A local energy with a node for a quartic-plus-sextic potential in three dimensions

(a) A particle in three dimensions has H = −∇² + V with V = 2r⁶ + r⁴/2 (ħ²/2m = 1). E₀ < E₁ < … are its levels among radial states. Bound the excited level E₁.
(b) As in (a), with V = 2r⁶ + 2r⁴.
(c) As in (a), with V = 2r⁶ + 4r⁴.

Bounds are rounded outwards (lower ones down, upper ones up). Gaps and percentages come from the rounded numbers as printed.

(a) Here ∇²ψ = ψ″ + 2ψ′/r, with weight r².

Let ξ = P exp(−∫W dr) have one node. States that vanish at ξ's node form a subspace of codimension one, on which Barta's argument works on each side, so E₁ ≥ inf U with U = Hξ/ξ = V + div W − W² + (2WP′ − ∇²P)/P and div W = W′ + 2W/r. W is chosen to cancel the pole, and primes mean d/dr.

Take P = r² − 1/2 and W = 3r. Then
  2WP′ − ∇²P = 12r² − 6 = 12(r² − 1/2)
  V + div W − W² = 2r⁶ + r⁴/2 − 9r² + 9
  U = 2r⁶ + r⁴/2 − 9r² + 21
  U − 57/4 = 2r⁶ + r⁴/2 − 9r² + 27/4 = (r² − 1)²(2r² + 1/2) + 4(r² − 5/4)² ≥ 0
so E₁ ≥ 57/4 = 14.25.

Upper bound. The eigenvalues of H on any two-dimensional subspace, its Ritz values, lie above E₀ and E₁ in turn. Take φ = e^(−7r²/4) and the orthogonal χ = (r² − 3/7)φ. Matrix elements are taken as (g, Hh) = ∫(g′h′ + Vgh). Averaging over the normalized φ², ⟨rⁿ⁺²⟩/⟨rⁿ⟩ = (n + 3)/7, so ⟨r²⟩ = 3/7, ⟨r⁴⟩ = 15/49, ⟨r⁶⟩ = 15/49, ⟨r⁸⟩ = 135/343 and ⟨r¹⁰⟩ = 1485/2401. Then
  (φ, Hφ) = ⟨2r⁶ + r⁴/2 + 49r²/4⟩ = 30/49 + 15/98 + 21/4 = 1179/196
  (φ, Hχ) = ⟨2r⁸ − 5r⁶/14 + 337r⁴/28 − 49r²/4⟩ = 270/343 − 75/686 + 5055/1372 − 21/4 = −87/98
  (χ, Hχ) = ⟨2r¹⁰ − 17r⁸/14 + 2389r⁶/196 − 1196r⁴/49 + 49r²/4⟩ = 2970/2401 − 2295/4802 + 35835/9604 − 17940/2401 + 21/4 = 10893/4802
  ‖χ‖² = ⟨r⁴ − 6r²/7 + 9/49⟩ = 15/49 − 18/49 + 9/49 = 6/49
The Ritz values solve (E − 1179/196)(E − 3631/196) = 2523/392, so E₀ ≤ 2405/196 − √((613/98)² + 2523/392) < 5.53 and E₁ ≤ 2405/196 + √((613/98)² + 2523/392) < 19.03.

So 14.25 ≤ E₁ ≤ 19.03, a gap of 37% of the spacing E₁ − E₀ (13.0). Numerically (uncertified) E₁ ≈ 18.402. On the same scale the lower bound misses it by 32%, and the upper by 4.8%.

(b) Take P = r² − 1/2 and W = 3r. Then
  2WP′ − ∇²P = 12r² − 6 = 12(r² − 1/2)
  V + div W − W² = 2r⁶ + 2r⁴ − 9r² + 9
  U = 2r⁶ + 2r⁴ − 9r² + 21
  U − 127/8 = 2r⁶ + 2r⁴ − 9r² + 41/8 = (r² − 1)²(2r² + 4) + 2(r² − 3/4)² ≥ 0
so E₁ ≥ 127/8 > 15.87.

Upper bound. Take φ = e^(−2r²) and the orthogonal χ = (r² − 3/8)φ. Averaging over the normalized φ², ⟨rⁿ⁺²⟩/⟨rⁿ⟩ = (n + 3)/8, so ⟨r²⟩ = 3/8, ⟨r⁴⟩ = 15/64, ⟨r⁶⟩ = 105/512, ⟨r⁸⟩ = 945/4096 and ⟨r¹⁰⟩ = 10395/32768. Then
  (φ, Hφ) = ⟨2r⁶ + 2r⁴ + 16r²⟩ = 105/256 + 15/32 + 6 = 1761/256
  (φ, Hχ) = ⟨2r⁸ + 5r⁶/4 + 61r⁴/4 − 14r²⟩ = 945/2048 + 525/2048 + 915/256 − 21/4 = −981/1024
  (χ, Hχ) = ⟨2r¹⁰ + r⁸/2 + 473r⁶/32 − 887r⁴/32 + 49r²/4⟩ = 10395/16384 + 945/8192 + 49665/16384 − 13305/2048 + 147/32 = 15387/8192
  ‖χ‖² = ⟨r⁴ − 3r²/4 + 9/64⟩ = 15/64 − 9/32 + 9/64 = 3/32
The Ritz values solve (E − 1761/256)(E − 5129/256) = 320787/32768, so E₀ ≤ 3445/256 − √((421/64)² + 320787/32768) < 6.18 and E₁ ≤ 3445/256 + √((421/64)² + 320787/32768) < 20.75.

So 15.87 ≤ E₁ ≤ 20.75, a gap of 35% of the spacing E₁ − E₀ (14.0). Numerically (uncertified) E₁ ≈ 20.162. On the same scale the lower bound misses it by 31%, and the upper by 4.2%.

(c) Take P = r² − 1/2 and W = 3r. Then
  2WP′ − ∇²P = 12r² − 6 = 12(r² − 1/2)
  V + div W − W² = 2r⁶ + 4r⁴ − 9r² + 9
  U = 2r⁶ + 4r⁴ − 9r² + 21
  U − 86/5 = 2r⁶ + 4r⁴ − 9r² + 19/5 = (r² − 3/4)²(2r² + 27/4) + r⁴/4 + 1/320 ≥ 0
so E₁ ≥ 86/5 = 17.2.

Upper bound. Take φ = e^(−2r²) and the orthogonal χ = (r² − 3/8)φ. Averaging over the normalized φ², ⟨rⁿ⁺²⟩/⟨rⁿ⟩ = (n + 3)/8, so ⟨r²⟩ = 3/8, ⟨r⁴⟩ = 15/64, ⟨r⁶⟩ = 105/512, ⟨r⁸⟩ = 945/4096 and ⟨r¹⁰⟩ = 10395/32768. Then
  (φ, Hφ) = ⟨2r⁶ + 4r⁴ + 16r²⟩ = 105/256 + 15/16 + 6 = 1881/256
  (φ, Hχ) = ⟨2r⁸ + 13r⁶/4 + 29r⁴/2 − 14r²⟩ = 945/2048 + 1365/2048 + 435/128 − 21/4 = −741/1024
  (χ, Hχ) = ⟨2r¹⁰ + 5r⁸/2 + 425r⁶/32 − 439r⁴/16 + 49r²/4⟩ = 10395/16384 + 4725/8192 + 44625/16384 − 6585/1024 + 147/32 = 17187/8192
  ‖χ‖² = ⟨r⁴ − 3r²/4 + 9/64⟩ = 15/64 − 9/32 + 9/64 = 3/32
The Ritz values solve (E − 1881/256)(E − 5729/256) = 183027/32768, so E₀ ≤ 3805/256 − √((481/64)² + 183027/32768) < 6.99 and E₁ ≤ 3805/256 + √((481/64)² + 183027/32768) < 22.75.

So 17.20 ≤ E₁ ≤ 22.75, a gap of 36% of the spacing E₁ − E₀ (15.3). Numerically (uncertified) E₁ ≈ 22.202. On the same scale the lower bound misses it by 33%, and the upper by 3.6%.